The monomer–dimer gas on a two-dimensional net with coordination 3, 4, 5 and 6

The infinite net has sites A, B, C and D in each cell (r₁,r₂). The bonds are A–C, A–C(0,−1), A–D, A–D(0,−1), B–B(0,1), B–C(−1,0), B–D, B–D(0,−1), D–D(0,1) and their translates, where a bare letter means cell 0. Dimers cover bonds, no two sharing a site, with activity z = 1. Bound the pressure p = lim (ln Z)/N per site.

Bounds are rounded outwards (lower ones down, upper ones up). Gaps and percentages come from the printed numbers.

By Heilmann–Lieb the matching polynomial's roots are real, with squares x ≤ 4(6 − 1) = 20. So p is the mean of g(x) = ½ ln(1 + x), whose derivatives alternate in sign. By Godsil, ⟨xᵏ⟩ counts closed walks of length 2k on the tree of self-avoiding paths.

From A, the paths of 1, 2, … steps number 4, 14, 54, 186, 614, and the closed walks of 2, 4, … steps 4, 4² + 2×2 + 2×5 = 30, 4³ + 2×4×14 + 2×2² + 2×5² + 54 = 288, then 3142 and 36822.
From B, the paths of 1, 2, … steps number 5, 20, 72, 236, 750, and the closed walks of 2, 4, … steps 5, 5² + 2×4 + 2 + 2×5 = 45, 5³ + 2×5×20 + 2×4² + 2² + 2×5² + 72 = 483, then 5627 and 68597.
From C, the paths of 1, 2, … steps number 3, 10, 42, 158, 516, and the closed walks of 2, 4, … steps 3, 3² + 2×3 + 4 = 19, 3³ + 2×3×10 + 2×3² + 4² + 42 = 163, then 1661 and 18717.
From D, the paths of 1, 2, … steps number 6, 24, 76, 240, 776, and the closed walks of 2, 4, … steps 6, 6² + 2×3 + 2×4 + 2×5 = 60, 6³ + 2×6×24 + 2×3² + 2×4² + 2×5² + 76 = 680, then 8156 and 101062.
With three rings of 3 bonds per cell, the mean first departs from that on the tree of all non-reversing paths at k = 3: 408 − 6×3/4 = 807/2.

For k = 0, 1, …, the moments mₖ = ⟨xᵏ⟩ begin 1, 9/2, 77/2, 807/2, 9293/2, 112599/2, 1406747/2, 17931755/2. The means of (20 − x)xᵏ begin 31/2, 103/2, 733/2, 6847/2, 73261/2, 845233/2.

A Gauss, Radau or Lobatto rule replaces the spectrum by a few weighted nodes with the same moments up to order K, fixing none, one or both ends of x's range as nodes. The others are the roots of a polynomial that is orthogonal under the weight which vanishes at those ends. The rule integrates a Hermite interpolant of g, whose remainder has one sign, so rules with a node at 0 give lower bounds and the others upper bounds.
K = 1: Lobatto gives (31/40) g(0) + (9/40) g(20), so p ≥ 0.342.
   Gauss gives g(9/2), so p ≤ 0.853.
K = 2: Radau gives (73/154) g(0) + (81/154) g(77/9), so p ≥ 0.593.
   Radau gives (961/1034) g(103/31) + (73/1034) g(20) ≈ 0.6803 + 0.1075, so p ≤ 0.788.
K = 3: Lobatto gives 0.4132 g(0) + 0.5617 g(733/103) + 0.02513 g(20) ≈ 0 + 0.588 + 0.038, so p ≥ 0.626.
   Gauss, from the roots of 73x² − 921x + 1334, gives 0.6949 g(1.669) + 0.3051 g(10.95) ≈ 0.3411 + 0.3784, so p ≤ 0.720.
K = 4: Radau, from the roots of 667x² − 10749x + 32156, gives 0.2943 g(0) + 0.4979 g(3.969) + 0.2078 g(12.15) ≈ 0 + 0.3991 + 0.2677, so p ≥ 0.666.
   Radau, from the roots of 2019x² − 22793x + 27992, gives 0.6448 g(1.402) + 0.3469 g(9.887) + 0.008308 g(20) ≈ 0.283 + 0.414 + 0.013, so p ≤ 0.710.
K = 5: Lobatto, from the roots of 6998x² − 105293x + 284121, gives 0.2721 g(0) + 0.4886 g(3.524) + 0.23681 g(11.523) + 0.002479 g(20) ≈ 0 + 0.3687 + 0.2993 + 0.0038, so p ≥ 0.671.
   Gauss, from the roots of 3155x³ − 61451x² + 285922x − 193828, gives 0.4918 g(0.8145) + 0.34833 g(5.9180) + 0.1599 g(12.74) ≈ 0.1465 + 0.3369 + 0.2095, so p ≤ 0.693.
K = 6: Radau, from the roots of 4124x³ − 95033x² + 610771x − 962452, gives 0.2169 g(0) + 0.4126 g(2.343) + 0.2403 g(7.605) + 0.1302 g(13.10) ≈ 0 + 0.2490 + 0.2586 + 0.1723, so p ≥ 0.679.
   Radau, from the roots of 2061404x³ − 38058113x² + 163191511x − 97631032, gives 0.4609 g(0.7119) + 0.3580 g(5.377) + 0.1804 g(12.37) + 0.0007374 g(20) ≈ 0.124 + 0.332 + 0.234 + 0.001, so p ≤ 0.691.

Gaps are relative to the last row's midpoint, p ≈ 0.684, and some odd K are skipped.
K | p ≥ | p ≤ | gap/p
6 | 0.679 | 0.691 | 1.8%
7 | 0.6811 | 0.6867 | 0.82%
8 | 0.6831 | 0.6861 | 0.44%
10 | 0.68397 | 0.68482 | 0.12%
12 | 0.68422 | 0.68448 | 0.038%
13 | 0.68425 | 0.68440 | 0.022%
These rules and 13 exact moments took 2 s. The Mayer series begins 9/4 − 77/8 + 269/4 − 9293/16 ≈ −520.9, with growing terms. Over a range of z, K = 8 gives:
z | p ≥ | p ≤
1/4 | 0.317804 | 0.317839
1/2 | 0.48091 | 0.48136
1 | 0.6831 | 0.6861
2 | 0.917 | 0.929
4 | 1.173 | 1.205
10 | 1.532 | 1.609

The covered share of the sites is ρ = ⟨zx/(1 + zx)⟩. Its derivatives in x alternate too, and the rules without the top node are Padé approximants. These are the first few.
ρ ≤ 9z/(2 + 9z) ≤ 0.8182
ρ ≥ 81z/(18 + 154z) ≥ 0.4709
ρ ≤ (657z + 2668z²)/(146 + 1842z + 2668z²) ≤ 0.7142
ρ ≥ (6003z + 45382z²)/(1334 + 21498z + 64312z²) ≥ 0.5896
ρ ≤ (28395z + 310124z² + 387656z³)/(6310 + 122902z + 571844z² + 387656z³) ≤ 0.6671
K = 13 gives 0.63889 ≤ ρ ≤ 0.63989. The Bethe approximation, which ignores rings, gives p ≈ 0.6857, and that lies 0.19% of p above the upper bound.